Closed-form bounds for [10]annulene in the Hubbard model

The molecule is C₁₀H₁₀, with the SMILES C1=CC=CC=CC=CC=C1. Its 10 carbons, numbered in that order, have one π orbital each, and the 10 bonds are 1–2–…–10 and 1–10. The Hamiltonian is H = −t Σ hᵢⱼ + U Σ nᵢ↑nᵢ↓, where hᵢⱼ = Σσ (c†ᵢσ cⱼσ + h.c.) hops along a bond. Here t = 1 and U = 8, so energies are in units of t.

We bracket E₀, the lowest energy of this finite lattice model with 10 π electrons, from the bond graph and its spectrum. Working figures are rounded, while bounds come from interval arithmetic.

Bounds are rounded outwards (lower ones down, upper ones up), and working figures to the nearest. Gaps and percentages come from the printed bounds, and a percentage after “at least” is rounded down.

The graph is bipartite, with the five atoms 1, 3, 5, 7 and 9 on one sublattice and five on the other, so by Lieb's theorem the ground state has spin 0. Its adjacency matrix A has no zero eigenvalues, and the eigenvalues are ±x, where y = x² solves y⁵ − 10y⁴ + 35y³ − 50y² + 25y − 4 = 0. So x = 2, 1.618 (twice) and 0.618 (twice). Dropping the repulsion gives E₀ ≥ −2Σx ≥ −12.945.

Langer and Mattis's bound splits H − 20 by spin, into two copies of Tσ + 2Σsᵢ(nᵢσ − ½), where Tσ is one spin's hopping and sᵢ = 2nᵢ,−σ − 1 = ±1 is conserved. With s the diagonal matrix of those signs, each is at least −½tr√(A² + 4 − 2(As + sA)). Changing sign on one sublattice reverses only the last term, so by concavity it can be dropped:
E₀ ≥ 20 − tr√(A² + 4) ≈ 20 − 2(2.828 + 2×2.573 + 2×2.093) = −4.320, and the certified bound is E₀ ≥ −4.321.

Counting closed walks avoids the eigenvalues. From tr A² = 20, Jensen's inequality gives E₀ ≥ 20 − 10√(2 + 4) ≥ −4.495. The graph has 10 bonds, 10 two-bond paths and 10 three-bond paths, so tr A⁴ = 2×10 + 4×10 = 60 and tr A⁶ = 2×10 + 12×10 + 6×10 = 200. The Gauss rule with these moments of y = x² has nodes at the roots of y² − 4y + 2, 0.586 and 3.414, with weights 5.000 and 5.000. It can only overestimate √(y + 4), whose fourth derivative is negative, so E₀ ≥ −4.322, which recovers 99% of the 0.174 that Jensen lost.

For upper bounds, let the two spins fill the negative levels of −A with opposite staggered potentials ±Δ. At Δ = 3.8, with ω = √(x² + Δ²), each eigenvalue ±x contributes −x²/ω to the hopping energy and Δ/ω to the total staggered moment.

x | eigenvalues | ω | x²/ω | Δ/ω
2.000 | 2 | 4.294 | 0.932 | 0.885
1.618 | 4 | 4.130 | 0.634 | 0.920
0.618 | 4 | 3.850 | 0.099 | 0.987

The hopping energy is −4.796, and the moment per atom is m = 0.9398. Each atom's double occupancy is (1 − mᵢ²)/4, and uneven moments only lower the total, so this spin-density wave's repulsion is at most 20(1 − m²) ≈ 2.336, and E₀ ≤ −2.460.

A product of singlets puts the two-electron ground state on 1–10, 2–3, 4–5, 6–7 and 8–9 (4 − √20 = −0.4721 each). The other five bonds average to zero, so E₀ ≤ −2.360.

With the spin-density wave, −4.321 ≤ E₀ ≤ −2.460, a gap of 76% of that state's binding energy from separate atoms. A Lanczos vector over 63,504 determinants reaches −3.314, so at least 45% of that gap is on the upper side. The ground state is also a trial state at any other U′, with energy E₀ + (U′ − 8)D, where D = Σ⟨nᵢ↑nᵢ↓⟩. Langer and Mattis's bound is −6.783 at U′ = 4 and −2.204 at U′ = 17.5, so (−2.204 + 3.314)/9.5 ≤ D ≤ (−3.314 + 6.783)/4. The mean double occupancy D/10 therefore lies between 0.011 and 0.087.